Exactly solvable pieces for the SU(4) Heisenberg model on the J₁–J₂ honeycomb lattice, J = (1, 1/4)

SU(4) spins, each with four colours, sit on the infinite J₁–J₂ honeycomb lattice. Its 2D cell has two sites (A1, A2), and A2(−1,0) is A2 shifted by (−1,0) cells. Each cell's nine bonds form two symmetry classes:
class 1, J₁ = 1: A1–A2, A1–A2(−1,0), A1–A2(0,−1) (first neighbours, making a connected net)
class 2, J₂ = 1/4: A1–A1(1,0), A1–A1(0,1), A1–A1(1,−1), A2–A2(1,0), A2–A2(0,1), A2–A2(1,−1) (second neighbours, making separate nets)
H = Σ J Pᵢⱼ counts each bond once, and Pᵢⱼ swaps two sites' colours. Bound the ground-state energy per site, e.

Decimal bounds are rounded outwards (lower ones down, upper ones up). Gaps and percentages come from the printed numbers.

Let pₖ be the mean of ⟨P⟩ over class k. The classes have 3/2 and 3 bonds per site, so e = (3/2)p₁ + (3/4)p₂. An operator inequality on a small piece, averaged over its symmetry copies, constrains p₁ and p₂ in any state. Minimizing e under such constraints gives a lower bound. A piece's sites are numbered as listed. The sum C of all swaps within a set equals Σ (column − row) over the boxes of its Young diagram, which has at most four rows, and subsets' diagrams combine by the Littlewood–Richardson rule. Diagrams are given by row lengths, in the order of the C terms.

Single bonds allow −1 ≤ p₁, p₂ ≤ 1, so e ≥ −9/4, with the optimum p = (−1, −1).

Stars.
(a) On the four-arm star {A1, A2, A1(1,0), A2(−1,0), A2(0,−1)}, P₁₂+P₁₃+P₁₄+P₁₅ = C(1…5) − C(2…5) has minimum −3, at [2,1³] [2,1,1] (C = −5, −2), and next −2, for example at [2,2,1] [2,2] (C = −2, 0). Its bonds 1–2, 1–4, 1–5 (class 1) and 1–3 (class 2) give 3p₁ + p₂ ≥ −3, which the last optimum's −4 violates.
(b) On the nine-arm star {A1, A2, A1(1,0), A1(−1,0), A1(0,1), A1(0,−1), A2(−1,0), A2(0,−1), A1(1,−1), A1(−1,1)}, P₁₂+P₁₃+P₁₄+P₁₅+P₁₆+P₁₇+P₁₈+P₁₉+P₁,₁₀ = C(1…10) − C(2…10) has minimum −3, at [3³,1] [3³] (C = −3, 0), [4,3,2,1] [4,3,2] (C = 0, 3), [4,4,1,1] [4,4,1] (C = 3, 6) and others, and next −2. Its bonds 1–2, 1–7, 1–8 (class 1) and 1–3, 1–4, 1–5, 1–6, 1–9, 1–10 (class 2) give 3p₁ + 6p₂ ≥ −3, which the last optimum's −9 violates.
By (a) and (b), e = (9/20)(3p₁ + p₂) + (1/20)(3p₁ + 6p₂) ≥ −27/20 − 3/20 = −3/2, now at p = (−1, 0).

Simplices gain nothing, as p = (−1, 0) still satisfies all 3 inequalities kept for these pieces, which aren't listed here.

Complete multipartite pieces.
(c) On the complete bipartite graph of 2 + 4 sites {A1, A2, A1(1,0), A1(0,1), A2(−1,0), A2(0,−1)}, P₁₃+P₁₄+P₁₅+P₁₆+P₂₃+P₂₄+P₂₅+P₂₆ = C(1…6) − C(3…6) − C(1,2) has minimum −4, at [2,2,1,1] [2,2] [1,1] (C = −5, 0, −1), [3,1³] [3,1] [1,1] (C = −3, 2, −1), [2,2,1,1] [2,1,1] [2] (C = −5, −2, 1) and others, and next −3. Its bonds 1–5, 1–6, 2–3, 2–4 (class 1) and 1–3, 1–4, 2–5, 2–6 (class 2) give 4p₁ + 4p₂ ≥ −4, which the last optimum's −4 just meets.
They gain nothing, as p = (−1, 0) still satisfies all 3 inequalities kept for these pieces. The others are 4p₂ ≥ −4, from equal weights on the square {A1, A1(1,0), A1(0,1), A1(1,−1)} (opposite corners first); and 2p₁ + 4p₂ ≥ −4, from equal weights on the complete bipartite graph of 2 + 3 sites {A1, A1(1,0), A2, A1(0,1), A1(1,−1)}.

Pieces with weighted inner bonds.
(d) On the tetrahedron {A1, A2, A2(−1,0), A2(0,−1)}, 3(P₁₂+P₁₃+P₁₄) − (P₂₃+P₂₄+P₃₄) = 3C(1…4) − 4C(2…4) has minimum −6, at [1⁴] [1³] (C = −6, −3), [2,1,1] [2,1] (C = −2, 0) and [3,1] [3] (C = 2, 3), and next 0. Its bonds 1–2, 1–3, 1–4 (class 1) and 2–3, 2–4, 3–4 (class 2), counted with their weights, give 9p₁ − 3p₂ ≥ −6, which the last optimum's −9 violates.
By (b) and (d), e = (5/28)(3p₁ + 6p₂) + (3/28)(9p₁ − 3p₂) ≥ −15/28 − 9/14 = −33/28, now at p = (−5/7, −1/7).

Trial states give upper bounds.
A group of n sites, antisymmetrized in n colours, has P = −1 inside. Between groups of n and m sites with s colours in common, ⟨P⟩ = s/(nm).
Colour {A1, A1(−1,0), A2(−1,0)} with 1,2,3, {A2, A1(1,0), A2(1,0)} with 1,3,4, {A1(0,1), A1(−1,1), A2(−1,1)} with 2,3,4 and {A2(0,1), A1(1,1), A2(1,1)} with 1,2,4, and repeat by (2,−2) and (1,2). Then p₁ = (8 × (−1) + 10 × 2/9)/18 = −26/81 and p₂ = (4 × (−1) + 32 × 2/9)/36 = 7/81, so e ≤ −5/12 < −0.4166.
Colour {A1, A1(−1,0), A2(−1,0), A1(−1,1)} with 1,2,3,4 and {A2, A1(1,0), A2(1,0), A2(1,−1)} with 1,2,3,4, and repeat by (2,−2) and (1,1). Then p₁ = (6 × (−1) + 6 × 1/4)/12 = −3/8 and p₂ = (6 × (−1) + 18 × 1/4)/24 = −1/16, so e ≤ −39/64 < −0.6093.
Random colours have e = 9/16, and the second state gains 75/64 on that.

Each row keeps the pieces above it, except in the last column. Gaps run from the exact fractions above to the −39/64 of the second state, relative to that gain.
pieces added | inequalities kept for these pieces (the strongest for each left side) | e ≥ | gap | e ≥ from these and single bonds
single bonds | 4 | −2.2500 | 140% | −2.2500
stars | 7 | −1.5000 | 76% | −1.5000
simplices | 3 | −1.5000 | 76% | −2.2500
complete multipartite pieces | 3 | −1.5000 | 76% | −1.5000
pieces with weighted inner bonds | 57 | −1.1786 | 49% | −1.3125
The last column also rests on:
  10p₁ + 10p₂ ≥ −10, from weights 3 (3–5, 3–6, 4–5, 4–6) and 1 (1–3, 1–4, 1–5, 1–6, 2–3, 2–4, 2–5, 2–6) on the octahedron {A1, A2(1,−1), A2, A1(1,−1), A1(1,0), A2(0,−1)}
  for complete multipartite pieces, e = (3/4)p₁ + (3/16)(4p₁ + 4p₂) ≥ −3/4 − 3/4 = −3/2
  for pieces with weighted inner bonds, e = (1/16)(9p₁ − 3p₂) + (3/32)(10p₁ + 10p₂) ≥ −3/8 − 15/16 = −21/16
Of the inequalities kept in all rows together, 63 aren't printed above, as no bound in the table needs them.

So −1.1786 ≤ e ≤ −0.6093. The second state leaves slack 3/2 in (b) and 45/16 in (d). Multiplied by 5/28 and 3/28, that is 47% and 53% of the gap of 255/448. With e ≤ −39/64, single bonds and the lettered inequalities force −0.715 ≤ p₁ ≤ −0.208; −0.396 ≤ p₂ ≤ 0.313. Separable pairs have p₁ ≥ 0, so there are entangled bonds in class 1.

Varying J₂ alone also uses:
  6p₂ ≥ −3, from equal weights on the six-arm star {A1, A1(1,0), A1(−1,0), A1(0,1), A1(0,−1), A1(1,−1), A1(−1,1)}
The bound is then a broken line:
J₂ | optimal p | e ≥
0 to 1 | (−5/7, −1/7) | −15/14 − (3/7)J₂
1 to 2 | (0, −1/2) | −(3/2)J₂